Self-gravitating matter in 2D: 12 fermions (10 up, 2 down)

In the 2D continuum, with ħ = G = m = 1, 12 fermions (10 up, 2 down) have H = Σ pᵢ²/2 − Σ 1/rᵢⱼ, with 66 pairs. Bound the lowest energy E at zero total momentum.

Final and intermediate bounds are rounded outwards (lower ones down, upper ones up). Gaps come from the printed bounds.

1. Pairs. Since Σ pᵢ² = Σ (pᵢ − pⱼ)²/12, H is 1/6 of a sum over pairs of −∇² − 6/r, whose lowest even and odd levels are −36 and −4. Ignoring the Pauli principle, E ≥ −11·36 = −396.
The swaps of internal states sum to at least the total content (column − row) of the Young diagram with rows 10, 2, which is 45 − 1 = 44. So on average at least 55 pairs are odd in space, and E ≥ −(1/6)(11·36 + 55·4) = −308/3 ≥ −102.67.

2. Each particle as a nucleus. Following Lévy-Leblond, H = Σᵢ Σⱼ (pⱼ²/22 − 1/(2rᵢⱼ)) over j ≠ i. For each i the other 11 are independent fermions with levels −11/(8n²), where n = 1/2, 3/2, 5/2, … has 1, 3, 5, … orbitals.
For ten choices of i they fill the shells as 2, 4, 5, and Σ 1/n² = 2/(1/4) + 4/(9/4) + 5/(25/4) = 476/45.
For two choices of i they fill the shells as 2, 3, 5, 1, and Σ 1/n² = 2/(1/4) + 3/(9/4) + 5/(25/4) + 1/(49/4) = 7508/735.
So E ≥ −(11/8)·(10·(476/45) + 2·(7508/735)) ≥ −173.54.

3. A determinant. Fill the unit oscillator's orbitals, labelled by right and left circular quanta: (0,0) (1,0) (0,1) (2,0) (1,1) (0,2) (3,0) (2,1) (1,2) (0,3) for spin up; (0,0) (1,0) for spin down. The pair distribution follows from the form factors ⟨a|e^(ik·r)|b⟩, quoted without e^(−x/2), where x = k²/2. Each mode contributes the Laguerre polynomial Lₙ(y) on the diagonal, and the squared modulus (m!/n!)y^(n−m)[Lₘ^(n−m)(y)]² between m < n quanta, with y = x/2.
The diagonal form factors sum to 12 − 21x/2 + 5x²/2 − x³/6, whose square is 144 − 252x + 681x²/4 − 113x³/2 + 39x⁴/4 − 5x⁵/6 + x⁶/36.
Exchange removes the sum of all squared moduli, 10 + 10x² − 5x³ + 25x⁴/12 − x⁵/3 + x⁶/36 (spin up) and 2 + x²/4 (spin down).
Halving the rest, Σ⟨e^(ik·rᵢⱼ)⟩ = (66 − 126x + 80x² − 103x³/4 + 23x⁴/6 − x⁵/4)e^(−x). By Fourier transformation, xʲe^(−x) adds to ⟨rˢ⟩ the Gaussian's value times (−s/2)(1 − s/2)…(j − 1 − s/2).
In Σ⟨1/rᵢⱼ⟩ the powers of x count as 1, 1/2, 3/4, 15/8, … times √(π/2), which gives (66 − 63 + 60 − 1545/32 + 805/32 − 945/128)·√(π/2) ≥ 40.722.
No particle can lose a quantum, so the centre of mass is in its ground state, and the relative motion has the oscillator energy 21 + 11 = 32, half of it kinetic.
The best dilation gives E ≤ −40.722²/64 ≤ −25.91. Jensen's inequality with Σ⟨rᵢⱼ²⟩ = 384 would have given only −66³/(384·64) ≤ −11.69.

Result: −102.67 ≤ E ≤ −25.91. Relative to the trial state's total binding, 25.91, the gaps are 1428% (pairs), 296% (even and odd pairs) and 570% (Lévy-Leblond). As bosons in one Gaussian, the 12 would reach −(66·√(π/2))²/22 ≤ −311.01, so the Pauli principle costs at least 208.34.

Second case. With ħ = G = m = 1, 12 fermions (9 up, 3 down) have H = Σ pᵢ²/2 − Σ 1/rᵢⱼ, with 66 pairs.

1. Pairs. Since Σ pᵢ² = Σ (pᵢ − pⱼ)²/12, H is 1/6 of a sum over pairs of −∇² − 6/r, whose lowest even and odd levels are −36 and −4. Ignoring the Pauli principle, E ≥ −11·36 = −396.
The swaps of internal states sum to at least the total content (column − row) of the Young diagram with rows 9, 3, which is 36 + 0 = 36. So on average at least 51 pairs are odd in space, and E ≥ −(1/6)(15·36 + 51·4) = −124.

2. Each particle as a nucleus. Following Lévy-Leblond, H = Σᵢ Σⱼ (pⱼ²/22 − 1/(2rᵢⱼ)) over j ≠ i. For each i the other 11 are independent fermions with levels −11/(8n²), where n = 1/2, 3/2, 5/2, … has 1, 3, 5, … orbitals.
For nine choices of i they fill the shells as 2, 5, 4, and Σ 1/n² = 2/(1/4) + 5/(9/4) + 4/(25/4) = 2444/225.
For three choices of i they fill the shells as 2, 4, 5, and Σ 1/n² = 2/(1/4) + 4/(9/4) + 5/(25/4) = 476/45.
So E ≥ −(11/8)·(9·(2444/225) + 3·(476/45)) = −13354/75 ≥ −178.06.

3. A determinant. Fill the unit oscillator's orbitals, labelled by right and left circular quanta: (0,0) (1,0) (0,1) (2,0) (1,1) (0,2) (3,0) (2,1) (1,2) for spin up; (0,0) (1,0) (0,1) for spin down.
The diagonal form factors sum to 12 − 19x/2 + 17x²/8 − 7x³/48, whose square is 144 − 228x + 565x²/4 − 351x³/8 + 1399x⁴/192 − 119x⁵/192 + 49x⁶/2304.
Exchange removes the sum of all squared moduli, 9 + 31x²/4 − 7x³/2 + 287x⁴/192 − 47x⁵/192 + 49x⁶/2304 (spin up) and 3 + x² (spin down).
Halving the rest, Σ⟨e^(ik·rᵢⱼ)⟩ = (66 − 114x + 265x²/4 − 323x³/16 + 139x⁴/48 − 3x⁵/16)e^(−x).
In Σ⟨1/rᵢⱼ⟩ the powers of x count as 1, 1/2, 3/4, 15/8, … times √(π/2), which gives (66 − 57 + 795/16 − 4845/128 + 4865/256 − 2835/512)·√(π/2) ≥ 42.992.
No particle can lose a quantum, so the centre of mass is in its ground state, and the relative motion has the oscillator energy 19 + 11 = 30, half of it kinetic.
The best dilation gives E ≤ −42.992²/60 ≤ −30.80. Jensen's inequality with Σ⟨rᵢⱼ²⟩ = 360 would have given only −66³/(360·60) = −13.31.

Result: −124 ≤ E ≤ −30.80. Relative to the trial state's total binding, 30.80, the gaps are 1186% (pairs), 303% (even and odd pairs) and 478% (Lévy-Leblond). As bosons in one Gaussian, the 12 would reach −(66·√(π/2))²/22 ≤ −311.01, so the Pauli principle costs at least 187.01.

Third case. With ħ = G = m = 1, 12 fermions (8 up, 4 down) have H = Σ pᵢ²/2 − Σ 1/rᵢⱼ, with 66 pairs.

1. Pairs. Since Σ pᵢ² = Σ (pᵢ − pⱼ)²/12, H is 1/6 of a sum over pairs of −∇² − 6/r, whose lowest even and odd levels are −36 and −4. Ignoring the Pauli principle, E ≥ −11·36 = −396.
The swaps of internal states sum to at least the total content (column − row) of the Young diagram with rows 8, 4, which is 28 + 2 = 30. So on average at least 48 pairs are odd in space, and E ≥ −(1/6)(18·36 + 48·4) = −140.

2. Each particle as a nucleus. Following Lévy-Leblond, H = Σᵢ Σⱼ (pⱼ²/22 − 1/(2rᵢⱼ)) over j ≠ i. For each i the other 11 are independent fermions with levels −11/(8n²), where n = 1/2, 3/2, 5/2, … has 1, 3, 5, … orbitals.
For eight choices of i they fill the shells as 2, 6, 3, and Σ 1/n² = 2/(1/4) + 6/(9/4) + 3/(25/4) = 836/75.
For four choices of i they fill the shells as 2, 5, 4, and Σ 1/n² = 2/(1/4) + 5/(9/4) + 4/(25/4) = 2444/225.
So E ≥ −(11/8)·(8·(836/75) + 4·(2444/225)) = −8206/45 ≥ −182.36.

3. A determinant. Fill the unit oscillator's orbitals, labelled by right and left circular quanta: (0,0) (1,0) (0,1) (2,0) (1,1) (0,2) (2,1) (1,2) for spin up; (0,0) (1,0) (0,1) (1,1) for spin down.
The diagonal form factors sum to 12 − 9x + 2x² − x³/8, whose square is 144 − 216x + 129x² − 39x³ + 25x⁴/4 − x⁵/2 + x⁶/64.
Exchange removes the sum of all squared moduli, 8 + 11x²/2 − 2x³ + 29x⁴/32 − 5x⁵/32 + x⁶/64 (spin up) and 4 + x² + x⁴/16 (spin down).
Halving the rest, Σ⟨e^(ik·rᵢⱼ)⟩ = (66 − 108x + 245x²/4 − 37x³/2 + 169x⁴/64 − 11x⁵/64)e^(−x).
In Σ⟨1/rᵢⱼ⟩ the powers of x count as 1, 1/2, 3/4, 15/8, … times √(π/2), which gives (66 − 54 + 735/16 − 555/16 + 17745/1024 − 10395/2048)·√(π/2) ≥ 44.496.
No particle can lose a quantum, so the centre of mass is in its ground state, and the relative motion has the oscillator energy 18 + 11 = 29, half of it kinetic.
The best dilation gives E ≤ −44.496²/58 ≤ −34.13. Jensen's inequality with Σ⟨rᵢⱼ²⟩ = 348 would have given only −66³/(348·58) ≤ −14.24.

Result: −140 ≤ E ≤ −34.13. Relative to the trial state's total binding, 34.13, the gaps are 1060% (pairs), 310% (even and odd pairs) and 434% (Lévy-Leblond). As bosons in one Gaussian, the 12 would reach −(66·√(π/2))²/22 ≤ −311.01, so the Pauli principle costs at least 171.01.